A local average in the repulsive lattice gas on a three-dimensional net with coordination 4 and 6

The infinite net has sites A, B and C in each cell (x,y,z). The bonds are A–A(0,1,0), A–B, A–C(−1,0,0), B–B(0,1,0), B–B(0,0,1), B–C, C–C(0,1,0) and their translates, where a bare letter means cell 0. Each site holds n = 0 or 1 particles. The Boltzmann weight has a factor (2/5)^(nᵢnⱼ) for each bond. Bound ⟨nᵢ⟩ on site B, averaged over the lattice's symmetries, in any periodic Gibbs state.

Bounds are rounded outwards (lower ones down, upper ones up), and the gaps between them come from the printed numbers.

Averaging over lattice symmetries keeps a state Gibbs. In a Gibbs state any finite set of free sites has Boltzmann probabilities given its boundary (the Dobrushin–Lanford–Ruelle equations), but the boundary's distribution is unknown. So any quantity's average lies between its least and greatest conditional mean, and terms that average to zero by symmetry may be added to it first. The tables give these conditional means, with one boundary state for each distinct row of means, and in each ⟨X⟩ is the wanted average.

Let site 0 = B be free, with the boundary 1 = A, 2 = B(0,1,0), 3 = B(0,−1,0), 4 = B(0,0,1), 5 = B(0,0,−1), 6 = C. Take X = n₀ and Y = (n₂ + n₃ + n₄ + n₅)/4. By symmetry ⟨X⟩ = ⟨Y⟩.
boundary | odds 0:1 | X | Y | X − (1/4)(X − Y) | X − (8/25)(X − Y)
000000 | 1:1 | 1/2 | 0 | 0.375 | 17/50
000001 | 5:2 | 2/7 | 0 | 0.214 | 0.194
000010 | 5:2 | 2/7 | 1/4 | 0.277 | 0.274
000011 | 25:4 | 4/29 | 1/4 | 0.166 | 0.174
000110 | 25:4 | 4/29 | 1/2 | 0.228 | 0.254
000111 | 125:8 | 8/133 | 1/2 | 0.170 | 0.201
001110 | 125:8 | 8/133 | 3/4 | 0.233 | 0.281
001111 | 625:16 | 16/641 | 3/4 | 0.206 | 0.257
011110 | 625:16 | 16/641 | 1 | 0.269 | 0.337
011111 | 3125:32 | 32/3157 | 1 | 0.258 | 0.327
100001 | 25:4 | 4/29 | 0 | 3/29 | 0.094
100011 | 125:8 | 8/133 | 1/4 | 0.108 | 0.121
100111 | 625:16 | 16/641 | 1/2 | 0.144 | 0.177
101111 | 3125:32 | 32/3157 | 3/4 | 0.195 | 0.247
111111 | 15625:64 | 0.004 | 1 | 0.253 | 0.323
X − (1/4)(X − Y) is least at 100001, so ⟨X⟩ ≥ 3/29. X − (8/25)(X − Y) is greatest at 000000, so ⟨X⟩ ≤ 17/50.

Using every such identity gives a linear program for the boundary states' probabilities. Each row below adds one set of free sites, which replaces any that it contains. Gaps are relative to |⟨nᵢ⟩|, which is 0.240 at the Monte Carlo estimate.
region added | unknowns | ⟨nᵢ⟩ ≥ | ⟨nᵢ⟩ ≤ | gap | time
each single site | 39 | 0.212 | 0.327 | 48% | 0.02 s
C(−1,0,0), A | 51 | 0.215 | 0.314 | 41% | 0.02 s
A, A(0,1,0) | 87 | 0.217 | 0.295 | 33% | 0.03 s
A, B | 180 | 0.221 | 0.291 | 29% | 0.05 s
C(−1,0,0), A, A(0,1,0) | 248 | 0.221 | 0.290 | 29% | 0.08 s
A, A(0,1,0), A(0,2,0) | 392 | 0.221 | 0.289 | 28% | 0.2 s
C(−1,0,0), A, C(−1,1,0), A(0,1,0) | 340 | 0.221 | 0.289 | 28% | 0.1 s
C(−1,0,0), A, C(−1,1,0), A(0,1,0), A(0,2,0) | 632 | 0.221 | 0.289 | 28% | 1 s
C(−1,0,0), A, C(−1,1,0), A(0,1,0), C(−1,2,0), A(0,2,0) | 408 | 0.221 | 0.289 | 28% | 0.2 s

In row 8, the range is [0.007, 0.491] from one region and its own symmetries alone, [0.216, 0.317] with identities between single sites and [0.221, 0.289] with those between pairs. Using translations as the only lattice symmetry gives [0.220, 0.289]. The largest shifts, in total variation, that each neighbour alone can cause in a site's distribution sum to as much as 6×3/14 ≈ 1.29, so Dobrushin's criterion does not apply. With the weight (2/5)^(nᵢnⱼ) changed to w^(nᵢnⱼ), row 8 gives [0.166, 0.276] at w = 1/6, [0.185, 0.280] at w = 1/4, [0.286, 0.316] at w = 3/5 and [0.349, 0.359] at w = 3/4.